The one-dimensional soft-Coulomb model of H₂

Two electrons on a continuous line repel by w(r) = 1/√(r² + 0.5625), in atomic units. Fixed nuclei of charges 1 and 1 at x = −2.5 and 2.5 attract each with v(x) = −1/√((x + 2.5)² + 0.5625) − 1/√((x − 2.5)² + 0.5625). E is the lowest singlet, and E′ the second singlet. Nuclear repulsion is not included.

Bounds, including those on v and orbital energies, are rounded outwards (lower ones down, upper ones up). Gaps come from the printed numbers.

Cutting the line at ±15 with Neumann conditions can only lower E, and v ≥ −0.137 outside. With one or two electrons out there, their repulsion dropped and the rest bounded as below, the energy is at least −1.079 − 0.137 = −1.216 or −2 × 0.137 = −0.274. So a lower bound for |x| < 15 holds on the whole line, up to −1.216.

At the nuclei, v(2.5) = −1/√25.5625 − 4/3 = −1.531. Inside the cuts, orbitals 1 to 4 have energies of at least −1.079, −1.035, −0.571, −0.395. Dropping w gives E ≥ −2 × 1.079 = −2.158.

A preliminary trial state gives E ≤ −1.89. Bazley's inequality w ≥ P[P(w + c)⁻¹P]⁻¹P − c holds for any projection P and shift c > 0. If P keeps the orbital products with energy under the cutoff −1.89 + c, all others stay at or above −1.89, and a finite matrix gives the bound. For the orbitals (1,1) alone, ⟨w⟩ ≈ 0.549 would become 1/1.413 − 0.3 ≈ 0.408 at c = 0.3. The cutoff −1.59 keeps five singlets and gives −1.897. The final trial state's main configurations in the first eight orbitals have these uncertified weights.
orbitals | energy | in that matrix's lowest state | in the final trial state
(1,1) | −2 × 1.079 = −2.158 | 0.5515 | 0.5495
(2,2) | −2 × 1.035 = −2.070 | 0.4314 | 0.4327
(1,3) | −1.079 − 0.571 = −1.650 | 0.0171 | 0.0168
(2,4) | −1.035 − 0.395 = −1.430 | left out | 0.0007
all others | – | under 0.0005 | 0.0003

Rayleigh–Ritz with walls at ±15 gives upper bounds, and gaps are relative to w's effect, 0.262.
c | cutoff | Neumann states | lower | upper | gap | time
0.3 | −1.59 | 5 | −1.8962 | −1.8945 | 0.65% | 60 ms
0.7 | −1.19 | 13 | −1.89577 | −1.89545 | 0.12% | 60 ms
1.5 | −0.39 | 47 | −1.895727 | −1.895711 | 0.0061% | 90 ms
So −1.895727 ≤ E ≤ −1.895711. Removing one electron leaves H₂⁺ in [−1.07801, −1.07800], costing 0.817701 to 0.817727.

The same method encloses the other state.
state | bound without w (inside the cuts) | main orbitals and weight | lower | upper | minus E
second singlet | −2.114 | (1,2), 49% | −1.4075826 | −1.4075784 | [0.4881284, 0.4881486]

Moving the two nuclei gives:
distance | nuclear repulsion | that plus E | E′ − E
4 | w(4) = 0.2457 | [−1.70183, −1.70182] | [0.44906, 0.44913]
4.5 | w(4.5) = 0.2192 | [−1.69883, −1.69882] | [0.46933, 0.46939]
5 | w(5) = 0.1977873 | [−1.697940, −1.697923] | [0.4881284, 0.4881486]
5.5 | w(5.5) = 0.1802 | [−1.69781, −1.69780] | [0.50374, 0.50379]
6.5 | w(6.5) = 0.1528 | [−1.69803, −1.69802] | [0.52400, 0.52403]